Free energy of a mixed-spin Heisenberg cluster on a ring of 7

Quantum spins a, c, e, g of size 1/2 and b, d, f of size 1 have H = ΣJ S·S′ = a·b + a·g + b·c + c·d + d·e + e·f + f·g. With ħ and Boltzmann's constant 1, bound F = −T ln Z at T = 1.

Bounds are rounded outwards (lower ones down, upper ones up), and the gaps between them come from the printed numbers.

There are 2⁴ × 3³ = 432 states. With X = S(S + 1) = 3/4 and 2, the means mₙ of Hⁿ over them are m₁ = 0, m₂ = ΣJ²XX′/3 = (6×(3/4)×2 + (3/4)²)/3 = 51/16 and, with no triangles, m₃ = −ΣJ³XX′/6 = −(6×(3/4)×2 + (3/4)²)/6 = −51/32. Exact integer traces give the next ones as 19679/768, −29645/768, 3786709/12288, −19756163/24576.

Adding angular momenta, a·(b + g) ≥ −5/4, c·(b + d) ≥ −3/2, e·(d + f) ≥ −3/2 and f·g ≥ −1, so H ≥ −21/4. Parallel spins give the ceiling 13/4.

Z/432 is the mean over the spectrum of φ(x) = exp(−x), whose derivatives alternate in sign. A Gauss, Radau or Lobatto rule replaces the spectrum by a few weighted nodes with the same first K moments. It fixes none, one or both of those two ends as nodes, and the others are the roots of an orthogonal polynomial. By Hermite's remainder it overestimates Z if it has a node at −21/4, and otherwise underestimates it.
K = 2: Radau gives (17/164) φ(−21/4) + (147/164) φ(17/28) ≈ 19.75 + 0.49, so F ≥ −9.077.
   Radau gives (169/220) φ(−51/52) + (51/220) φ(13/4) ≈ 2.048 + 0.009, so F ≤ −6.789.
K = 3: Lobatto gives (6/121) φ(−21/4) + 0.7869 φ(−51/148) + (87/532) φ(13/4) ≈ 9.45 + 1.11 + 0.01, so F ≥ −8.427.
   Gauss, from the roots of 16x² + 8x − 51, gives 0.4307 φ((−1 − 2√13)/4) + 0.56934 φ((−1 + 2√13)/4) ≈ 3.355 + 0.121, so F ≤ −7.314.
K = 4: Radau, from the roots of 70992x² − 43352x − 178415, gives 0.023866 φ(−21/4) + 0.5416 φ(−1.309) + 0.43457 φ(1.920) ≈ 4.548 + 2.005 + 0.064, so F ≥ −7.959.
   Radau, from the roots of 22032x² + 47624x − 34323, gives 0.25520 φ(−2.7318) + 0.6431 φ(0.5703) + 0.1017 φ(13/4) ≈ 3.920 + 0.364 + 0.004, so F ≤ −7.524.
K = 5: Lobatto, from the roots of 3874896x² + 3686616x − 7652491, gives 0.014295 φ(−21/4) + 0.3689399 φ(−1.959344) + 0.5381 φ(1.008) + 0.07862 φ(13/4) ≈ 2.724 + 2.618 + 0.196 + 0.003, so F ≥ −7.781.
   Gauss, from the roots of x³ + 1.4119x² − 7.3328x − 2.9068, gives 0.13816 φ(−3.3445) + 0.56897 φ(−0.3764) + 0.29287 φ(2.309) ≈ 3.916 + 0.829 + 0.029, so F ≤ −7.631.
K = 6: Radau, from the roots of x³ − 0.075338x² − 6.4246x + 0.83098, gives 0.0089370 φ(−21/4) + 0.23031 φ(−2.5605) + 0.53435 φ(0.1295) + 0.22640 φ(2.506) ≈ 1.703 + 2.981 + 0.469 + 0.018, so F ≥ −7.712.
   Radau, from the roots of x³ + 3.3317x² − 3.1832x − 5.8975, gives 0.08266 φ(−3.761) + 0.4546 φ(−1.056) + 0.40400 φ(1.4852) + 0.05872 φ(13/4) ≈ 3.554 + 1.307 + 0.091 + 0.002, so F ≤ −7.668.

Twenty traces took 0.04 s. Gaps are relative to −T ln 432 − F, which is 1.62 at the last row's midpoint, and K = 11 is skipped.
K | F ≥ | F ≤ | gap
6 | −7.712 | −7.668 | 2.7%
7 | −7.692 | −7.680 | 0.74%
8 | −7.6868 | −7.6842 | 0.16%
9 | −7.68552 | −7.68499 | 0.033%
10 | −7.685293 | −7.685192 | 0.0062%
12 | −7.6852323 | −7.6852295 | 0.00017%
13 | −7.68523058 | −7.68523023 | 2.2×10⁻⁵%
For the lower bound at K = 6, the bond-by-bond floor −27/4 gives −7.757, and the floor −4.85 from a certified diagonalization gives −7.702.

The susceptibility has χT = tr M²e^(−H/T)/Z, with M = ΣSᶻ. The same rules bound that trace, on the spectrum weighted by M², and it is divided by the opposite bound on Z. The mean of M² over all states is ΣX/3 = 3, that of M²H is (2/9)ΣJXX′ = 17/8, and higher powers of H give 92/9, 5129/384, 19461/256, 5161799/55296. With K = 12:
T | F ≥ | F ≤ | χT ≥ | χT ≤
4 | −24.686 | −24.685 | 2.494 | 2.495
2 | −12.971 | −12.970 | 2.061 | 2.062
1 | −7.686 | −7.685 | 1.453 | 1.454
1/2 | −5.733 | −5.731 | 0.938 | 0.945
1/4 | −5.20 | −5.14 | 0.52 | 0.93